The low levels of NeH₇¹⁶⁺ as a centred pentagonal bipyramid

Nucleus 1 (charge 10) is at (0,0,0); nuclei 2–6 (charge 1) are at height z = 0, 2 from the z axis, at azimuths 0°, 72°, …, 288°; nucleus 7 (charge 1) is at (0,0,2); nucleus 8 (charge 1) is at (0,0,−2). They are held fixed. An electron in ℝ³, at distances r₁, …, r₈ from them, has H = −½Δ − 10/r₁ − 1/r₂ − … − 1/r₈ in atomic units. Which levels lie below −8, and in what order?

Bounds are rounded outwards (lower ones down, upper ones up). Gaps come from the printed bounds.

The point group D₅h makes the sites within {2–6} and {7,8} equivalent. Its 8 symmetry sectors are named here by a function that belongs to each, about the centroid, (s) being the invariant one and φ the azimuth; (x,y), (xy), (xz) and (xyz) are 2-fold. The second level of (s) is called 2(s). One s orbital on each of the 8 sites spans 3×(s), (x,y), (z) and (xy), and the 24 p orbitals span 2×(s), 4×(x,y), 3×(z), 2×(xy), 2×(xz), (xyz) and (sin 5φ).

Charge 10 alone has shells at −50, −25/2 and −50/9, and the others add −3.50 at its site. First-order perturbation theory within each shell is uncertified, and its states needn't resemble the true ones. Matched to each sector's levels by rank, it puts 1(s) near −53.50, 1(x,y) near −16.00, 2(s) near −16.00, 1(z) near −15.99, 3(s) near −9.117, 1(xy) near −9.083, 2(x,y) near −9.056, 4(s) near −9.010, 2(z) near −8.993 and 1(xz) near −8.987.

By Birman–Schwinger, the levels below −(4)²/2 are as many as the eigenvalues above 4 of Σ ZᵢPᵢₙ/n, where Zᵢ is site i's charge and Pᵢₙ projects on its shell n of Sturmians (hydrogen orbitals with exponent 4) in the inner product of −½Δ + 8. Past shell N, replacing 1/n by 0 can only lower that count, and by 1/(N+1) only raise it. The larger count is finite once 17/(N+1) < 4, from N = 4 on. Interval arithmetic gives these numbers of levels in each sector, and of states in all:
N | (s) | (x,y) | (z) | (xy) | (xz) | others | states | time
2 | ≥2 | ≥1 | ≥1 | ≥0 | ≥0 | ≥0 | ≥5 | 30 ms
3 | ≥2 | ≥1 | ≥1 | ≥0 | ≥0 | ≥0 | ≥5 | 30 ms
4 | 2–6 | 1–3 | 1–3 | 0–2 | 0–1 | 0 | 5–21 | 80 ms
6 | 2–4 | 1–2 | 1–2 | 0–1 | 0–1 | 0 | 5–14 | 0.1 s
8 | 4 | 2 | 2 | 1 | 1 | 0 | 14 | 0.2 s
So exactly 14 states, not counting spin, lie below −8.

Moving the exponent from 4 until a count changes encloses each level E.
level | N=4 (0.3 s) | N=8 (0.5 s) | N=15 (7.0 s) | functions | last gap/(−E)
1(s) | [−65.0, −49.9] | [−58.1, −50.0] | [−54.8, −51.7] | 665 | 6%
2(s) | [−20.5, −12.8] | [−17.4, −15.3] | [−16.52, −15.56] | 665 | 6%
3(s) | [−11.6, −6.9] | [−9.7, −8.7] | [−9.32, −9.08] | 665 | 3%
4(s) | [−11.4, −6.3] | [−9.30, −8.53] | [−9.12, −8.87] | 665 | 3%
1(x,y) | [−20.5, −12.6] | [−17.0, −14.3] | [−16.13, −15.73] | 1064 | 3%
2(x,y) | [−11.5, −6.9] | [−9.65, −8.29] | [−9.18, −8.91] | 1064 | 3%
1(z) | [−20.5, −12.6] | [−17.0, −14.3] | [−16.12, −15.72] | 585 | 3%
2(z) | [−11.4, −6.8] | [−9.59, −8.24] | [−9.12, −8.84] | 585 | 3%
1(xy) | [−11.3, −6.5] | [−9.29, −8.49] | [−9.105, −9.059] | 1055 | 0.5%
1(xz) | [−11.3, −6.5] | [−9.20, −8.37] | [−9.004, −8.952] | 920 | 0.6%
Of 37 pairs of levels in different sectors, these columns order 20, 20 and 22. N = 15 proves 1(s) < (2(s), 1(x,y), 1(z), not fully ordered) < (3(s), 2(x,y), 4(s), 2(z), 1(xy), 1(xz), not fully ordered).

The counts are also what Lehmann's method needs. If (H−λ)(H+8) is negative on the span of m independent trial functions of a sector, the top m of its counted levels lie above λ. With Ritz's upper bounds, even-tempered s, p, d and f Gaussians of that symmetry give
1(s) in [−53.5015, −53.4999], 2(s) in [−16.0018, −15.9998], 3(s) in [−9.1375, −9.1334] and 4(s) in [−9.0444, −9.0367] (180 functions, 48 s);
1(x,y) in [−16.00459, −16.00368] and 2(x,y) in [−9.0882, −9.0809] (154 functions, 124 s);
1(z) in [−15.99334, −15.99241] and 2(z) in [−9.0231, −9.0143] (113 functions, 27 s);
1(xy) in [−9.0988, −9.0942] (137 functions, 81 s);
1(xz) in [−8.9969, −8.9913] (82 functions, 46 s).
Taking the better of each pair of bounds, 1(s) < 1(x,y) < 2(s) < 1(z) < 3(s) < 1(xy) < 2(x,y) < 4(s) < 2(z) < 1(xz).

The first excitation, to 1(x,y), costs between 37.4 and 37.5. Among the pairs of levels in different sectors that the first-order estimate orders, these bounds confirm 36 and reverse none.

With all lengths times 0.5, N = 15 gives 1(s) in [−57.5, −56.3], 1(x,y) in [−19.534, −19.471], 2(s) in [−19.68, −19.22], 1(z) in [−19.449, −19.384], 3(s) in [−12.437, −12.425], 1(xy) in [−12.2403, −12.2334], 2(x,y) in [−11.622, −11.541], 4(s) in [−11.40, −11.02], 2(z) in [−11.455, −11.374] and 1(xz) in [−11.6701, −11.6647]. So on the way 2(x,y) crosses 1(xz), 4(s) crosses 1(xz) and 2(z) crosses 1(xz).